Quantum Max Cut on a triangle-free graph with 12 vertices and 14 edges

On 12 qubits, hᵢⱼ = (1 − SWAPᵢⱼ)/2 projects on a singlet. Bound the top eigenvalue λ of Σ hᵢⱼ over the 14 edges 1–2, 2–3, 3–4, 4–5, 4–7, 5–6, 5–11, 6–7, 7–8, 8–9, 8–12, 9–10, 10–11, 11–12.

Bounds are rounded outwards (lower ones down, upper ones up). Percentages come from the printed bounds, and the share of λ that the matching achieves is rounded down.

Any state's score bounds λ from below. A maximum cut, {1,3,5,7,9,10,12} | {2,4,6,8,11}, misses 9–10, and scores 13/2 as a product state. Singlets on the matching 1–2, 3–4, 5–11, 6–7, 8–12, 9–10 leave 1/4 on the other edges, and score 6 + 8/4 = 8.

From above, a star of d edges has Σh ≤ (d+1)/2, so the positive parts of 2⟨h⟩ − 1 form a fractional matching. Its dual, yᵢ + yⱼ ≥ 1 with y = 1/2 on every vertex, gives λ ≤ (14 + 6)/2 = 10.

Squares of Hermitian operators are nonnegative, and expand by h² = h and {hᵢⱼ, hᵢₖ} = (hᵢⱼ + hᵢₖ − hⱼₖ)/2. Images are under (5 7)(8 11)(9 10).
  (3 − 2(h₁,₂ + h₂,₃))² = 9 − 6(h₁,₂ + h₂,₃) − 2h₁,₃, weight 38
  (9 − 5h₃,₄ − 4(h₄,₅ + h₄,₇))² = 81 − 45h₃,₄ − 38(h₄,₅ + h₄,₇) − 10(h₃,₅ + h₃,₇) − 8h₅,₇, weight 5
  (2 − (h₄,₅ + h₅,₆ + h₅,₁₁))² = 4 − 2(h₄,₅ + h₅,₆ + h₅,₁₁) − 0.5(h₄,₆ + h₄,₁₁ + h₆,₁₁), weight 18, 2 images
  (3 − 2(h₅,₆ + h₆,₇))² = 9 − 6(h₅,₆ + h₆,₇) − 2h₅,₇, weight 32
  (6 − 3h₈,₉ − 5h₉,₁₀)² = 36 − 19.5h₈,₉ − 27.5h₉,₁₀ − 7.5h₈,₁₀, weight 4, 2 images
  (8 − 4h₅,₁₁ − 3h₁₀,₁₁ − 5h₁₁,₁₂)² = 64 − 32h₅,₁₁ − 25.5h₁₀,₁₁ − 37.5h₁₁,₁₂ − 6h₅,₁₀ − 10h₅,₁₂ − 7.5h₁₀,₁₂, weight 6, 2 images
The weighted sum is ≥ 0, with constant 38×9 + 5×81 + 2×18×4 + 32×9 + 2×4×36 + 2×6×64 = 2235. Dropping non-edges, each coefficient of −h should reach 228:
  1–2: 38×6 = 228
  2–3: 38×6 = 228
  3–4: 5×45 = 225, short by 3
  4–5, 4–7: 5×38 + 18×2 = 226, short by 2 each
  5–6, 6–7: 18×2 + 32×6 = 228
  5–11, 7–8: 18×2 + 6×32 = 228
  8–9, 10–11: 4×19.5 + 6×25.5 = 231
  8–12, 11–12: 6×37.5 = 225, short by 3 each
  9–10: 2×4×27.5 = 220, short by 8
Since h ≤ 1, λ ≤ (2235 + 21)/228 < 9.8948.

Diagonalization certifies 9.08620 ≤ λ ≤ 9.08621. Measured from the lower end, the stars are 10% off and these squares 8.9%. At level k of a hierarchy, a semidefinite program finds the best sum of squares of degree-k polynomials in Paulis or swaps:
  Pauli level 1 (42 moments): λ ≤ 13.1516, 45% off
  swap level 1 (834 moments, 0.3 s): λ ≤ 9.2547, 1.9% off
  Pauli level 2 (834 moments, 0.8 s): λ ≤ 9.1225, 0.40% off
  swap level 1 plus products of two edges (2113 moments, 5 s): λ ≤ 9.08642, 0.0024% off

Uncertified ⟨h⟩ at swap level 1 (in brackets, the top eigenstate), for one edge of each symmetry class: 0.85 (0.90) on 1–2, 0.60 (0.56) on 2–3, 0.74 (0.76) on 3–4, 0.58 (0.56) on 4–5, 0.70 (0.69) on 5–6, 0.65 (0.65) on 5–11, 0.51 (0.35) on 8–9, 0.68 (0.70) on 8–12, 0.82 (0.96) on 9–10. The relaxation puts 4.061 on the 10 pairs within {8…12}, where a total spin ≥ 1/2 allows (5 − 1)(5 + 3)/8 = 4. That constraint alone gives 9.2361, closing 11% of the gap. Summed before rounding, the relaxation puts 3.195 on 8–9, 8–12, 9–10, 10–11, 11–12, whose top eigenvalue is ≈ 3.118. That constraint alone gives 9.2215, closing 20% of the gap.

Total spin 6 scores 0. For each lower total spin S, the top eigenvalue, and its bound from swap level 1 with ⟨hS²⟩ = S(S+1)⟨h⟩ imposed:
  S = 5, irrep [11,1], dimension 12 − 1 = 11: 2.652; bound 2.655
  S = 4, irrep [10,2], dimension 66 − 12 = 54: 4.848; bound 5.038
  S = 3, irrep [9,3], dimension 220 − 66 = 154: 6.534; bound 6.916
  S = 2, irrep [8,4], dimension 495 − 220 = 275: 7.849; bound 8.276
  S = 1, irrep [7,5], dimension 792 − 495 = 297: 8.745; bound 9.092
  S = 0, irrep [6,6], dimension 924 − 792 = 132: 9.086; bound 9.227
Only S = 0 and 1 have bounds reaching λ.

By the printed squares alone, the matching achieves 8/9.8948 ≥ 80.8% of λ.